First hole band in a continuum model of twisted bilayer MoSe₂ at 2°, with a 2 meV bias

Take a moiré period of 9.4 nm and a mass of 0.6 mₑ, rounded so that a wave p = (h, j), in reciprocal vectors 60° apart, costs 38|p|² = 38(h² + hj + j²) meV. Summing over g = (1, 0), (−1, 1), (0, −1), and with illustrative couplings, one valley's holes see −30 Σ cos(g·r + 75°) + 1 in layer 1 and −30 Σ cos(g·r − 75°) − 1 in layer 2. Tunnelling out of layer 2 multiplies by −6 Σ exp(iq·r), over q = (−1/3, −1/3), (2/3, −1/3), (−1/3, 2/3). Bloch vector k has p = k + G + K in layer 1 and k + G − K in layer 2, with K = (1/3, 1/3). G is any reciprocal vector. With bands E₁(k) ≤ E₂(k) ≤ …, bound the first one's width W and the gap Δ = min E₂ − max E₁, and test whether the band is topological.

Bounds not marked as approximate are rounded outwards (lower ones down, upper ones up), scaled squared distances up and margins down. Percentages and bounds on W and Δ come from the printed numbers.

The potential is at least −64.7 and the tunnelling at most 18 in norm, so H ≥ 38|p|² − 82.7. Using that on the waves beyond a cutoff, in the Schur complement, gives a lower matrix to set against Ritz's. At Γ and ±K, combine each wave with its turns by 120°, which takes (1, 0) to (−1, 1), and by 240°, weighted by 1, ωᵐ and ω²ᵐ, with ω = exp(2πi/3). H conserves this rotation index m, and the waves with |p|² ≤ 1/3 give these small matrices:

k | m | layer: diagonal entry | size of coupling | lowest level ≤ | with more waves
Γ | 0 | 1: 38/3 + 1 − 30 cos 75° ≈ 5.902; 2: 38/3 − 1 − 30 cos 75° ≈ 3.902 | 12 | −7.13 | [−13.12, −13.11]
Γ | 1 | 1: 38/3 + 1 − 30 cos 195° ≈ 42.644; 2: 38/3 − 1 − 30 cos 195° ≈ 40.644 | 6 | 35.57 | [5.60, 5.61]
Γ | 2 | 1: 38/3 + 1 − 30 cos 315° ≈ −7.547; 2: 38/3 − 1 − 30 cos 315° ≈ −9.547 | 6 | −14.62 | [−22.49, −22.48]
K | 0 | 1: 38/3 + 1 − 30 cos 75° ≈ 5.902; 2: −1 | 6√3 | −8.49 | [−25.06, −25.05]
K | 1 | 1: 38/3 + 1 − 30 cos 315° ≈ −7.547 | – | −7.54 | [−19.58, −19.57]
K | 2 | 1: 38/3 + 1 − 30 cos 195° ≈ 42.644 | – | 42.65 | [8.46, 8.47]
−K | 0 | 1: 1; 2: 38/3 − 1 − 30 cos 75° ≈ 3.90 | 6√3 | −8.04 | [−23.43, −23.42]
−K | 1 | 2: 38/3 − 1 − 30 cos 315° ≈ −9.547 | – | −9.54 | [−21.55, −21.54]
−K | 2 | 2: 38/3 − 1 − 30 cos 195° ≈ 40.644 | – | 40.65 | [7.90, 7.91]

In the whole zone |k| ≤ 1/√3, and one lower matrix serves for all levels below −17 if the omitted waves lie higher:

waves | omitted waves at least | upper − lower for E₁ and E₂ at the corners
24 | 38(√(13/3) − 1/√3)² − 82.7 ≈ 3 | up to about 12
42 | 38(√(19/3) − 1/√3)² − 82.7 ≈ 60 | up to about 0.38
72 | 38(√(31/3) − 1/√3)² − 82.7 ≈ 182 | up to about 0.0072
108 | 38(√(49/3) − 1/√3)² − 82.7 ≈ 373 | up to about 4.0×10⁻⁵

The rotations and a mirror with complex conjugation leave 1/6 of the zone, a triangle with corners Γ = (0, 0), K′ = (2/3, −1/3) and K = (1/3, 1/3) (K′ is equivalent to −K). Cut it into cells, and let μ ≤ E₁ be the lower matrix's least eigenvalue. For any point c, μ − 38|k − c|² is concave in k, so its least value at the corners bounds the whole cell. With rounded entries, four triangles give E₁ ≥ −26.66:

corners | μ there | c | 38 × squared distance to c | least difference
Γ, (1/3, −1/6), (1/6, 1/6) | −22.49, −23.34, −23.96 | (0.21, 0.03) | 1.95, 1.13, 0.56 | −24.52
(1/6, 1/6), (1/3, −1/6), K | −23.96, −23.34, −25.06 | (0.33, 0.13) | 0.84, 3.31, 1.60 | −26.66
(1/3, −1/6), (1/2, 0), K | −23.34, −24.16, −25.06 | (0.33, 0.13) | 3.31, 0.91, 1.60 | −26.66
(1/3, −1/6), K′, (1/2, 0) | −23.34, −23.43, −24.16 | (0.5, −0.13) | 1.34, 1.34, 0.65 | −24.81

From above, freeze each cell's lowest state at its centre. Its energy is convex in k, so the corners prove E₁ ≤ −20.60:

corners | frozen state's energy there
Γ, (1/3, −1/6), (1/6, 1/6) | −21.09, −22.17, −22.62
(1/6, 1/6), (1/3, −1/6), (1/3, 1/12) | −23.35, −21.79, −23.95
(1/6, 1/6), (1/3, 1/12), K | −23.50, −23.99, −24.30
(1/3, −1/6), K′, K | −21.81, −20.60, −20.74

E₂ is bounded from below like E₁, after adding to the lower matrix a large multiple of the projector on the centre's lowest state, which has rank one. Conversely, E₁ ≤ −25.05722 at K, E₁ ≥ −22.48146 at Γ and E₂ ≤ −21.54002 at −K, so Δ ≤ 0.94144 and W ≥ 2.57576. The slack is the distance to that, as a share of it. Now bisect the worst cell repeatedly, each half keeping its parent's bound if that is better. Here the corner values and distances aren't rounded.

triangles, at most | min E₁ ≥ | max E₁ ≤ | min E₂ ≥ | W ≤ | slack | time
4 | −26.65 | −20.60 | −22.81 | 6.05 | 135% | 0.3 s
16 | −25.08 | −22.36 | −21.60 | 2.72 | 5.6% | 1.2 s
64 | −25.05724 | −22.48144 | −21.54004 | 2.57580 | 0.0016% | 5.1 s

So 2.57576 ≤ W ≤ 2.57580 and 0.94140 ≤ Δ ≤ 0.94144 meV. The band is isolated, with Δ/W ≥ 0.36, and has m = 2, 0 and 0 at Γ, K and −K. Up to sign, their sum is the Chern number modulo 3, so it isn't zero.

As the bias (half of which is added to layer 1, and half taken from the last layer) varies from its 2 meV, these are the lowest state's m and the least margin by which it lies below the next:

bias | Γ | K | −K
0 | 2, by 3.5 | 0, by 3.6 | 0, by 3.6
5 | 2, by 6.0 | 0, by 8.2 | 1, by 0.71
15 | 2, by 12 | 0, by 17 | 1, by 8.2
40 | 2, by 16 | 0, by 29 | 1, by 15
80 | 2, by 17 | 0, by 31 | 1, by 17

So bands 1 and 2 touch at −K between 0 and 5.